Bounds on the lowest ²Σ⁺ and ⁴Σ⁺ levels of BLiH⁶⁺ (line with spacings R and 2R, R = 0.8 bohr)

Three electrons move in the continuum around fixed nuclei: Li, H and B lie on a line in that order, with spacings R and 2R, where R = 0.8. In atomic units Ĥ = h₁ + h₂ + h₃ + 1/r₁₂ + 1/r₁₃ + 1/r₂₃, with h = −∇²/2 − 3/r_Li − 1/r_H − 5/r_B. Energies omit the nuclear repulsion, 3/0.8 + 5/1.6 + 15/2.4 = 13.125. The point group is C∞v, of whose rotations about the z axis only multiples of 45° are used to sort the states. In each of the sectors ²Σ⁺ (totally symmetric) and ⁴Σ⁺, the levels are E₀ ≤ E₁ ≤ …, with each multiplet counted once. Enclose E₀.

Bounds are rounded outwards (lower ones and ρ down, upper ones up). Percentage gaps come from the printed numbers.

The simplest bound unites the centres. With the hydrogen-like g_A = −∇²/2 − 9/r_A, h = (1/3)g_Li + (1/9)g_H + (5/9)g_B, so dropping the repulsion and filling each g's shells gives at least −91.125 for doublets (1s² 2s) and −60.75 for quartets (1s 2s 2p). The states of h below −2.61 are counted by the eigenvalues above 1 of its Birman–Schwinger kernel. Expanding that in 1518 Sturmians, with a bound on the rest, shows that eigenvalue number 18 is at most 0.976, so there are only 17: 7×σ + 4×π + δ. Gaussian orbitals |i⟩ approximate those, and 5×σ + 2×π more allow for correlation. Bounds on their residuals prove h ≥ Σ eᵢ|i⟩⟨i| − 2.61(1 − P), where P projects on all 26. These are the main ones used below, with their radius about the centre of charge, their mean inverse distance from each kind of centre (which shows where they sit) and their e:

orbital | √⟨r²⟩ | ⟨1/r_Li⟩ | ⟨1/r_H⟩ | ⟨1/r_B⟩ | e
1σ | 1.03 | 0.42 | 0.63 | 5.00 | −14.380
2σ | 1.41 | 2.87 | 1.44 | 0.45 | −7.965
3σ | 0.993 | 0.92 | 1.21 | 1.06 | −5.815
1π | 1.33 | 0.45 | 0.65 | 1.22 | −4.980
4σ | 1.8 | 0.34 | 0.47 | 1.30 | −4.585
5σ | 1.4 | 1.02 | 1.29 | 0.93 | −4.000
6σ | 2.1 | 0.80 | 0.69 | 0.48 | −3.386
1δ | 1.9 | 0.45 | 0.55 | 0.60 | −3.024

Without repulsion a configuration has its bare energy, the sum of its e. Bazley's projection restores part of the repulsion: by Cauchy–Schwarz, 1/r₁₂ is at least the operator that is (Q r₁₂ Q)⁻¹ on a set Q of orbital pairs and 0 elsewhere. One use of it is to split Ĥ into pairs, as half the sum of hᵢ + hⱼ + 2/rᵢⱼ. Each term is then above −21.455 (³Σ⁺) as a triplet and −23.596 (¹Σ⁺) as a singlet. That gives (3/4)(−21.455 − 23.596) ≥ −33.789 for doublets, which have on average 3/2 pairs of each kind, and (3/2)(−21.455) ≥ −32.183 for quartets, whose three pairs are all triplets. With the three projected repulsions kept together, a state with an electron outside P is only known to lie above the other two electrons' bound plus that electron's −2.61. That is a ceiling on the bounds, at −26.096 − 2.61 = −28.706 for doublets and −21.898 − 2.61 = −24.508 for quartets. With all pairs in Q, the sectors with the lowest bounds are:

sector | lowest configuration | bare | configurations | E₀ ≥
²Σ⁺ | (1σ)² 2σ | −14.380 − 14.380 − 7.965 = −36.725 | 1052 | −33.171
²Π | (1σ)² 1π | −14.380 − 14.380 − 4.980 = −33.740 | 1236 | −29.356
²Δ | (1σ)² 1δ | −14.380 − 14.380 − 3.024 = −31.784 | 649 | ceiling
⁴Σ⁺ | 1σ 2σ 3σ | −14.380 − 7.965 − 5.815 = −28.160 | 415 | −26.157
⁴Π | 1σ 2σ 1π | −14.380 − 7.965 − 4.980 = −27.325 | 564 | −25.402
⁴Δ | 1σ 2σ 1δ | −14.380 − 7.965 − 3.024 = −25.369 | 282 | ceiling

The next bare energies in ²Σ⁺ are (1σ)² 3σ at −34.575, (1σ)² 4σ at −33.345 and (1σ)² 5σ at −32.760. The next bare energies in ⁴Σ⁺ are 1σ 2σ 4σ at −26.930, 1σ 2σ 5σ at −26.345 and 1σ 2σ 6σ at −25.731. With Q limited to pairs of the lowest orbitals (34 s in all), the ceiling and the first two levels' bounds are:

orbitals | ²Σ⁺ ceiling | E₀ ≥ | E₁ ≥ | ⁴Σ⁺ ceiling | E₀ ≥ | E₁ ≥
2 | −29.086 | −33.575 | −32.292 | −24.522 | −27.728 | −26.498
3 | −29.065 | −33.541 | −31.041 | −24.514 | −26.490 | −26.346
5 | −29.061 | −33.537 | −31.037 | −24.514 | −26.490 | −26.346
7 | −29.007 | −33.478 | −30.639 | −24.511 | −26.235 | −25.288
12 | −28.999 | −33.468 | −30.625 | −24.510 | −26.225 | −25.247
17 | −28.992 | −33.461 | −30.604 | −24.510 | −26.214 | −25.242
21 | −28.942 | −33.409 | −30.545 | −24.508 | −26.194 | −25.201
26 | −28.706 | −33.171 | −30.280 | −24.508 | −26.157 | −25.167

For a normalized ψ of K symmetrized correlated Gaussians, λ = ⟨Ĥ⟩ is an upper bound and r = (Ĥ − λ)ψ is the residual. If λ < ρ ≤ E₁, then (Ĥ − E₀)(Ĥ − ρ) ≥ 0, which gives Temple's E₀ ≥ λ − ‖r‖²/(ρ − λ). Even with half its kinetic energy, h is certified to stay above −32. So with T the electrons' kinetic energy and any s > 0, Ĥ + c ≥ (T + s)/2 for c = 96 + s/2. Dividing the product by Ĥ + c discounts the residual's short wavelengths, and gives the weighted bound E₀ ≥ λ − μ(ρ + c)/(ρ − λ) for a certified μ ≥ 2⟨r|(T + s)⁻¹|r⟩. Both norms are rounded up far enough to cover the rounding of λ.

²Σ⁺ has ρ = −30.28, s = 20 and c = 106:

K | λ | ‖r‖² | μ | Temple's bound | weighted bound | seconds
4 | −32.445 | 230 | 0.646 | −138.7 | −55.039 | 0.3
8 | −32.730 | 171 | 0.223 | −102.6 | −39.623 | 0.7
16 | −32.824 | 113 | 0.0764 | −77.3 | −35.098 | 1.5
32 | −32.852 | 50.7 | 0.0153 | −52.6 | −33.303 | 4.1
64 | −32.8587 | 26.0 | 0.00254 | −43.0 | −32.9333 | 13
128 | −32.8597 | 12.5 | 0.000433 | −37.71 | −32.8725 | 46
256 | −32.85987 | 6.38 | 6.42×10⁻⁵ | −35.34 | −32.86176 | 180

In the last row ρ − λ = 2.57987, so the weighted bound subtracts 6.42×10⁻⁵·75.72/2.57987 ≤ 0.00189.

⁴Σ⁺ has ρ = −25.167, s = 20 and c = 106:

K | λ | ‖r‖² | μ | Temple's bound | weighted bound | seconds
4 | −25.694 | 157 | 0.487 | −323.7 | −100.392 | 0.4
8 | −25.915 | 108 | 0.199 | −170.4 | −47.421 | 0.8
16 | −26.036 | 77.9 | 0.123 | −115.7 | −37.478 | 1.8
32 | −26.098 | 50.0 | 0.0468 | −79.9 | −30.162 | 4.6
64 | −26.119 | 32.7 | 0.0135 | −60.5 | −27.266 | 15
128 | −26.126 | 16.1 | 0.00302 | −43.0 | −26.381 | 48
256 | −26.1272 | 8.09 | 0.000565 | −34.56 | −26.1748 | 180

In the last row ρ − λ = 0.9602, so the weighted bound subtracts 0.000565·80.833/0.9602 ≤ 0.0476.

Here are the lower bounds together. In brackets is each one's gap to the best upper bound, relative to the ionization energy (the ion's ground energy, from a separate trial function, less this level's upper bound: −25.790 + 32.859 = 7.069 for ²Σ⁺) and the mean electron repulsion (1.983 for ⁴Σ⁺).

method | ²Σ⁺ | ⁴Σ⁺
united centres | −91.125 (824%) | −60.75 (1746%)
bare | −36.725 (55%) | −28.160 (103%)
pairs | −33.789 (13%) | −32.183 (305%)
Bazley, 26 orbitals | −33.171 (4.4%) | −26.157 (1.5%)
Temple | −35.34 (35%) | −34.56 (425%)
weighted | −32.86176 (0.027%) | −26.1748 (2.4%)
E₀ ∈ | [−32.86176, −32.85987] | [−26.157, −26.1272]

⁴Σ⁺ − ²Σ⁺ is in [6.70287, 6.73456], and the first row whose bound on ⁴Σ⁺ proves that order is "bare". Adding 13.125 for the centres puts ²Σ⁺ above −19.737, at least 6.735 above separated ground-state B³⁺ + Li²⁺ + H⁺ (at most −(5 − 5/16)² − 9/2 ≤ −26.472, by a screened 1s² trial function). Adding 13.125 for the centres puts ⁴Σ⁺ above −13.032, at least 4.468 above separated ground-state B⁴⁺ + Li²⁺ + H (−25/2 − 9/2 − 1/2 = −17.5). The lowest doublet is ²Σ⁺, as the same methods give ²Π ≥ −29.356 and at least −28.706 in every other sector. The lowest quartet is ⁴Σ⁺, as the same methods give ⁴Π ≥ −25.402 and at least −24.508 in every other sector. The last trial functions have these means, which are not bounds (Σ runs over the electrons or their pairs, and equivalent centres are averaged):

state | kinetic energy | r₁₂ | Σ1/rᵢⱼ | Σ1/r_Li | Σ1/r_H | Σ1/r_B
²Σ⁺ | 26.483 | 1.73 | 3.694 | 3.779 | 2.651 | 9.810
⁴Σ⁺ | 19.760 | 1.81 | 1.983 | 4.215 | 3.221 | 6.401